Building Bazley's bound for ¹Σ⁺, ³Σ⁺ and ³Π in BeH₄⁶⁺ (line, R = 1.5 bohr)

Two electrons move in the continuum around fixed nuclei: H(1), Be, H(2), H(3) and H(4) lie on a line in that order, with spacing R, where R = 1.5. In atomic units Ĥ = h₁ + h₂ + 1/r₁₂, with h = −∇²/2 − 1/r_H(1) − 4/r_Be − 1/r_H(2) − 1/r_H(3) − 1/r_H(4). Energies omit the nuclear repulsion, 2·1/1.5 + 2·4/1.5 + 2·1/3 + 4/3 + 1/4.5 + 4/4.5 + 1/6 ≈ 9.944. The point group is C∞v, of whose rotations about the z axis only multiples of 45° are used to sort the states. In each of the sectors ¹Σ⁺ (totally symmetric), ³Σ⁺ and ³Π (transforming like x), the levels are E₀ ≤ E₁ ≤ …, with each multiplet counted once. Which configurations carry the lower bound on E₀?

Bounds are rounded outwards (lower ones down, upper ones up). Gaps and percentages come from the printed numbers.

The states of h below −1.57 are counted by the eigenvalues above 1 of its Birman–Schwinger kernel. Expanding that in 1925 Sturmians, with a bound on the rest, shows that eigenvalue number 24 is at most 0.991, so there are only 23: 9×σ + 5×π + 2×δ. Gaussian orbitals |i⟩ approximate those, and 7×σ + 3×π + δ more, marked °, allow for correlation. Bounds on their residuals prove h ≥ Σ eᵢ|i⟩⟨i| − 1.57(1 − P), where P projects on all 38. These are the main ones used below, with their radius about the centre of charge, their mean inverse distance from each kind of centre (which shows where they sit) and their e:

orbital | √⟨r²⟩ | ⟨1/r_H(1)⟩ | ⟨1/r_Be⟩ | ⟨1/r_H(2)⟩ | ⟨1/r_H(3)⟩ | ⟨1/r_H(4)⟩ | e
1σ | 1.03 | 0.67 | 4.00 | 0.67 | 0.33 | 0.22 | −9.896
2σ | 1.15 | 0.49 | 0.93 | 1.29 | 0.52 | 0.29 | −4.334
3σ | 2.07 | 1.13 | 1.03 | 0.49 | 0.30 | 0.20 | −3.894
1π | 1.52 | 0.57 | 1.07 | 0.61 | 0.33 | 0.22 | −3.700
4σ | 2.1 | 0.29 | 0.56 | 0.71 | 1.11 | 0.55 | −3.211
5σ | 2.4 | 0.60 | 0.59 | 0.70 | 0.50 | 0.43 | −2.677
2π | 2.0 | 0.42 | 0.55 | 0.64 | 0.47 | 0.29 | −2.533
6σ | 2.9 | 0.50 | 0.55 | 0.52 | 0.51 | 0.66 | −2.368
3π | 2.8 | 0.48 | 0.55 | 0.40 | 0.31 | 0.23 | −2.124
7σ | 3.1 | 0.53 | 0.59 | 0.41 | 0.29 | 0.25 | −2.098
4π | 2.9 | 0.32 | 0.41 | 0.42 | 0.47 | 0.37 | −1.880
9σ | 3.3 | 0.37 | 0.46 | 0.60 | 0.50 | 0.50 | −1.721
10σ° | 2.1 | 0.47 | 0.69 | 0.94 | 0.53 | 0.30 | −1.403
6π° | 2.4 | 0.43 | 0.78 | 0.65 | 0.33 | 0.22 | −1.087
12σ° | 2.2 | 0.63 | 1.73 | 0.54 | 0.42 | 0.23 | −0.772
8π° | 1.6 | 0.63 | 2.10 | 0.71 | 0.35 | 0.23 | 0.526
16σ° | 1.2 | 0.63 | 4.69 | 0.81 | 0.38 | 0.24 | 3.297

Without repulsion a configuration has its bare energy, the sum of its e. A state with an electron outside P is only known to lie above −9.896 − 1.57 = −11.466, a ceiling on every bound from these orbitals. Bazley's projection restores part of the repulsion: by Cauchy–Schwarz, 1/r₁₂ is at least the operator that is (Q r₁₂ Q)⁻¹ on a set Q of configurations and 0 elsewhere, so that replacement lowers every level. A bound is set either by an eigenvalue of the matrix inside Q or by something left outside. Q starts from the lowest configuration. Each later step adds the lowest one outside if that holds the bound down, and otherwise the one that gains most at that step. The first few give a certificate: with their bare energies D on a diagonal and a rounded matrix M ≥ Q r₁₂ Q, completing squares in D + M⁻¹ − x leaves as many negative ones as there are eigenvalues below x. That is done with the exact M⁻¹ and shown rounded, without terms under 0.0005, and rounding M and x can leave it a little below the table's row for the same configurations. The conclusions use each table's last row, and not these short certificates.

¹Σ⁺ has 16·17/2 (σ⊗σ) + 8·9/2 (π⊗π) + 3·4/2 (δ⊗δ) = 178 configurations. From above, 128 correlated Gaussians give −17.4370, which leaves 2.3550 to recover from bare (1σ)².

added to Q | its bare energy | bound set by | E₀ ≥ | recovered
(1σ)² | −9.896 − 9.896 = −19.792 | Q's matrix | −17.964 | 77.6%
1σ 3σ | −9.896 − 3.894 = −13.790 | Q's matrix | −17.925 | 79.3%
1σ 16σ° | −9.896 + 3.297 = −6.599 | Q's matrix | −17.894 | 80.6%
1σ 12σ° | −9.896 − 0.772 = −10.668 | Q's matrix | −17.867 | 81.7%
1σ 7σ | −9.896 − 2.098 = −11.994 | Q's matrix | −17.836 | 83.1%
1σ 10σ° | −9.896 − 1.403 = −11.299 | Q's matrix | −17.821 | 83.7%
1σ 4σ | −9.896 − 3.211 = −13.107 | Q's matrix | −17.803 | 84.5%
all 178 |  | Q's matrix | −17.639 | 91.4%

For the first three, with x = −17.899:

rows of M | rows of M⁻¹, to four decimals | diagonal of D + M⁻¹ − x
0.548  −0.138  −0.081 | 1.9057  0.1962  0.2129 | 0.0127
−0.138  1.411  −0.065 | 0.1962  0.7316  0.0808 | 4.8406
−0.081  −0.065  0.785 | 0.2129  0.0808  1.3025 | 12.6025

The quadratic form is about 12.603(v₃ + 0.017v₁ + 0.006v₂)² + 4.840(v₂ + 0.040v₁)² + 0.0013v₁². Outside Q nothing is below 1σ 2σ at −14.230, so E₀ ≥ −17.899, against the table's −17.894.

³Σ⁺ has 16·15/2 (σ⊗σ) + 8·7/2 (π⊗π) + 3·2/2 (δ⊗δ) = 151 configurations. From above, 256 correlated Gaussians give −13.4643, which leaves 0.7657 to recover from bare 1σ 2σ.

added to Q | its bare energy | bound set by | E₀ ≥ | recovered
1σ 2σ | −9.896 − 4.334 = −14.230 | 1σ 3σ | −13.790 | 57.5%
1σ 3σ | −9.896 − 3.894 = −13.790 | Q's matrix | −13.542 | 89.9%
1σ 4σ | −9.896 − 3.211 = −13.107 | Q's matrix | −13.527 | 91.8%
1σ 6σ | −9.896 − 2.368 = −12.264 | Q's matrix | −13.516 | 93.2%
1σ 10σ° | −9.896 − 1.403 = −11.299 | Q's matrix | −13.510 | 94.0%
2σ 3σ | −4.334 − 3.894 = −8.228 | Q's matrix | −13.506 | 94.6%
1σ 9σ | −9.896 − 1.721 = −11.617 | Q's matrix | −13.503 | 94.9%
all 151 |  | Q's matrix | −13.476 | 98.5%

For the first three, with x = −13.528:

rows of M | rows of M⁻¹, to four decimals | diagonal of D + M⁻¹ − x
1.447  −0.120  −0.385 | 0.7222  0.0480  0.1021 | 0.0202
−0.120  1.446  0.169 | 0.0480  0.7000  −0.0377 | 0.4380
−0.385  0.169  2.645 | 0.1021  −0.0377  0.3953 | 0.8163

The quadratic form is about 0.816(v₃ + 0.125v₁ − 0.046v₂)² + 0.436(v₂ + 0.121v₁)² + 0.0011v₁². Outside Q nothing is below 1σ 5σ at −12.573, so E₀ ≥ −13.528, against the table's −13.527.

³Π has 16·8 (σ⊗π) + 8·3 (π⊗δ) = 152 configurations. From above, 256 correlated Gaussians give −12.6959, which leaves 0.9001 to recover from bare 1σ 1π.

added to Q | its bare energy | bound set by | E₀ ≥ | recovered
1σ 1π | −9.896 − 3.700 = −13.596 | Q's matrix | −12.800 | 88.4%
1σ 3π | −9.896 − 2.124 = −12.020 | Q's matrix | −12.783 | 90.3%
1σ 6π° | −9.896 − 1.087 = −10.983 | Q's matrix | −12.772 | 91.5%
1σ 8π° | −9.896 + 0.526 = −9.370 | Q's matrix | −12.765 | 92.3%
1σ 4π | −9.896 − 1.880 = −11.776 | Q's matrix | −12.757 | 93.2%
3σ 1π | −3.894 − 3.700 = −7.594 | Q's matrix | −12.753 | 93.7%
1σ 2π | −9.896 − 2.533 = −12.429 | Q's matrix | −12.749 | 94.1%
all 152 |  | Q's matrix | −12.714 | 98.0%

For the first three, with x = −12.773:

rows of M | rows of M⁻¹, to four decimals | diagonal of D + M⁻¹ − x
1.257  −0.320  −0.154 | 0.8421  0.1331  0.1037 | 0.0191
−0.320  2.467  −0.568 | 0.1331  0.4551  0.1409 | 1.2081
−0.154  −0.568  1.980 | 0.1037  0.1409  0.5535 | 2.3435

The quadratic form is about 2.344(v₃ + 0.044v₁ + 0.060v₂)² + 1.200(v₂ + 0.106v₁)² + 0.0011v₁². Outside Q nothing is below 1σ 2π at −12.429, so E₀ ≥ −12.773, against the table's −12.772.

Taking out of the full Q every configuration with an orbital of one symmetry lowers the bounds by:

orbitals | ¹Σ⁺ | ³Σ⁺ | ³Π
σ | 2.153 (to bare (1σ)²) | 0.754 (to bare 1σ 2σ) | 0.882 (to bare 1σ 1π)
π | 0.054 | 0.006 | 0.882 (to bare 1σ 1π)
δ | under 0.001 | under 0.001 | 0.008

The full bounds took 48 s. In the vector that attains each (uncertified), the slack comes from the projected repulsion and from replacing h by e. Those two parts reach from the unrounded bound up to that vector's own true energy, and so need not add up to the gap to the Gaussians' upper bound. That gap is also given relative to the ionization energy (the ion's ground energy, from a separate trial function, less this level's upper bound: −9.890 + 17.437 = 7.547 for ¹Σ⁺, −9.890 + 13.464 = 3.574 for ³Σ⁺, −9.890 + 12.695 = 2.805 for ³Π).

sector | leading weights | true − projected repulsion | ⟨h₁ + h₂⟩ − bare | gap
¹Σ⁺ | (1σ)² 0.989, 1σ 3σ 0.0045 | 2.2669 − 2.0669 = 0.2000 | 0.0204 | 0.2020 (2.7%)
³Σ⁺ | 1σ 2σ 0.939, 1σ 4σ 0.031, 1σ 3σ 0.022 | 0.6967 − 0.6924 = 0.0043 | 0.0081 | 0.0117 (0.33%)
³Π | 1σ 1π 0.965, 1σ 3π 0.017, 1σ 2π 0.010 | 0.8326 − 0.8229 = 0.0097 | 0.0113 | 0.0181 (0.65%)